Finite-size gap criteria for a qutrit chain with a matrix-product ground state

On an infinite chain with the states |0⟩, |1⟩, |2⟩, Ω has amplitudes ⋯A(s₁)A(s₂)⋯, where
A(0) = [[0,1], [1,0]]
A(1) = [[1,−2], [0,0]]
A(2) = [[2,0], [0,−1]]
In H = Σhᵢ, each h projects 2 adjacent sites on the kernel of their density matrix in Ω. Bound the bulk gap Δ.

All bounds are rounded outwards (lower ones down, upper ones up). The percentage width comes from the printed bounds, as does the percentage after “at least”, which is rounded down.

The entries of A(s₁)A(s₂) give the 2-site states that occur in Ω:
(1,1): |00⟩ − 2|10⟩ + |11⟩ + 2|12⟩ + 2|21⟩ + 4|22⟩
(1,2): −|02⟩ + |10⟩ − 2|11⟩ + 2|12⟩ + 2|20⟩ − 4|21⟩
(2,1): |01⟩ + 2|02⟩ − |20⟩
(2,2): |00⟩ − 2|01⟩ + |22⟩
They span 4 of 9 dimensions. Products of length 2 span all 2×2 matrices and 3 sites have exactly 4 zero-energy states. So on any longer stretch those differ only by their end indices, and Ω is the infinite chain's only one. The range of h is the orthogonal complement, spanned by these orthogonal vectors (squared norms in brackets):
φ₁ = |00⟩ + |11⟩ + |12⟩ − |22⟩ (4)
φ₂ = |02⟩ + |10⟩ + 2|20⟩ + |21⟩ (7)
φ₃ = |02⟩ − 3|10⟩ + 2|11⟩ − 2|12⟩ + 2|20⟩ − 2|21⟩ (26)
φ₄ = 7|00⟩ + 7|01⟩ − 4|02⟩ + 10|10⟩ + 7|11⟩ − 7|12⟩ − |20⟩ − 4|21⟩ + 7|22⟩ (378)
φ₅ = 65|00⟩ + 26|01⟩ − 8|02⟩ − 28|10⟩ − 55|11⟩ − 23|12⟩ + 10|20⟩ + 16|21⟩ − 13|22⟩ (9828)

H² is H plus anticommutators, and only those of overlapping terms can be negative. Projectors obey {h₁,h₂} ≥ −c(h₁ + h₂), where c² is the largest eigenvalue x < 1 of h₁h₂. Its distinct blocks with such an x above 0:
On the 27 states connected to |000⟩ h₁ and h₂ have ranks 15 and 15; x = 0.353
So c ≤ 0.595: H² ≥ (1 − 2c)H has coefficient −0.19 and fails.

Finite-size criteria. Let εₘ be the least nonzero level of m consecutive terms. Here ε₅ ≥ 0.2191, so for weights wⱼ the translates of (Σwⱼhⱼ)² sum to at least ε₅(Σwⱼ)²H/5, by Cauchy–Schwarz. That sum counts the products of terms n apart with weight qₙ = Σwⱼwⱼ₊ₙ. Compared with q₁H², it lacks only products of commuting terms, which are ≥ 0, and h² = h bounds its excess.
Knabe's flat weights: w = (1, 1, 1, 1, 1), q = (5, 4, 3, 2, 1), so 4H² + H ≥ (5²/5)·0.2191H, and Δ ≥ 0.0238.
Gosset and Mozgunov's j(m + 1 − j): w = (5, 8, 9, 8, 5), q = (259, 224, 154, 80, 25), so 224H² + 35H ≥ (35²/5)·0.2191H, and Δ ≥ 0.0833.

The transfer map E(X) = ΣA(s)XA(s)ᵀ is [[5,−2,−2,5], [0,−2,1,0], [0,1,−2,0], [1,0,0,1]] on X₁₁,X₁₂,X₂₁,X₂₂. From (x + 3)(x + 1)x(x − 6) = 0 its top eigenvalue is λ = 6, with left eigenvector L = [[7,−2], [−2,7]] and right R = diag(5, 1). The next in modulus is −3, so the correlation length is 1.44.

Upper bound. Superpose, with phases zˣ = e^(ikx), the states in which site x has B in place of A, where B(0) = 3e₁₁, B(1) = −2e₁₁ + e₁₂, B(2) = −e₁₁ − 2e₁₂ − e₂₁ in matrix units eᵢⱼ. A term of H feels only the copies with B under it, and each φ contributes:
φ | N = ⟨φ|BA + zAB⟩ | tr(N†LNR)/‖φ‖²
φ₁ | (−4+z)e₁₁ + (4+3z)e₁₂ + (2+2z)e₂₁ | 585/2 + 72 cos k
φ₂ | (2+10z)e₁₁ + (−2+2z)e₁₂ + (−1−z)e₂₁ − 2ze₂₂ | 4050/7 + 234 cos k
φ₃ | (5+4z)e₁₁ + (10+2z)e₁₂ + (2−z)e₂₁ + (−6−2z)e₂₂ | 1377/13 + (888/13) cos k
φ₄ | (13+9z)e₁₁ + (1−15z)e₁₂ + (−10+18z)e₂₁ + (−7+15z)e₂₂ | 507/7 − 25 cos k
φ₅ | (194+33z)e₁₁ + (−106+75z)e₁₂ + (10+138z)e₂₁ + (22+42z)e₂₂ | 37519/182 − (782/91) cos k
The sum 8789/7 + (2385/7) cos k, over λ²tr(LR) = 1512, is the energy per site: 1601/2646 at k = π. Less their component −2/3 along Ω, copies 0,1,2,3 sites apart overlap by 107/63, −101/168, 167/504, −0.167, and the Fourier sum of all overlaps is the squared norm per site, 1333/315. So Δ ≤ 0.143. The single mode Σₓe^(ikx)(Oₓ − ⟨O⟩)Ω with O = |2⟩⟨0| and k = π gives 200/547. Optimizing B on 1, 2, 3, 4, 5 sites (8, 24, 72, 216, 648 parameters, 2 s) gives Δ ≤ 0.1410, 0.138109, 0.138082, 0.138081, 0.138081 at k = π.

The lower bounds from each length follow. A semidefinite program also finds a γ for which H² − γH splits into positive m-term pieces and positive distant products, so Δ ≥ γ.
m | largest matrix | εₘ ≥ | Knabe | Gosset–Mozgunov | unknowns in the program | γ | seconds
2 | 27 | 0.4057 | none | none | 15 | 0.0360 | 0.02
3 | 81 | 0.3145 | none | 0.0201 | 276 | 0.1355 | 0.1
4 | 243 | 0.2537 | 0.00493 | 0.0639 | 3003 | 0.138020 | 10
5 | 729 | 0.2191 | 0.0238 | 0.0833 | – | not run | 0.5

So 0.138020 ≤ Δ ≤ 0.138081, a width of 0.044% of the upper bound. The level ε₅ exceeds Δ by at least 58%.

Multiplying A(1) by t and rebuilding h gives these brackets, from γ on 3 terms and B on 4 sites:
t | correlation length | Δ
1/3 | 2.44 | 0.0187 to 0.0201
1/2 | 2.15 | 0.0401 to 0.0421
1 | 1.44 | 0.135 to 0.139
2 | 0.837 | 0.342 to 0.347
3 | 0.608 | 0.471 to 0.477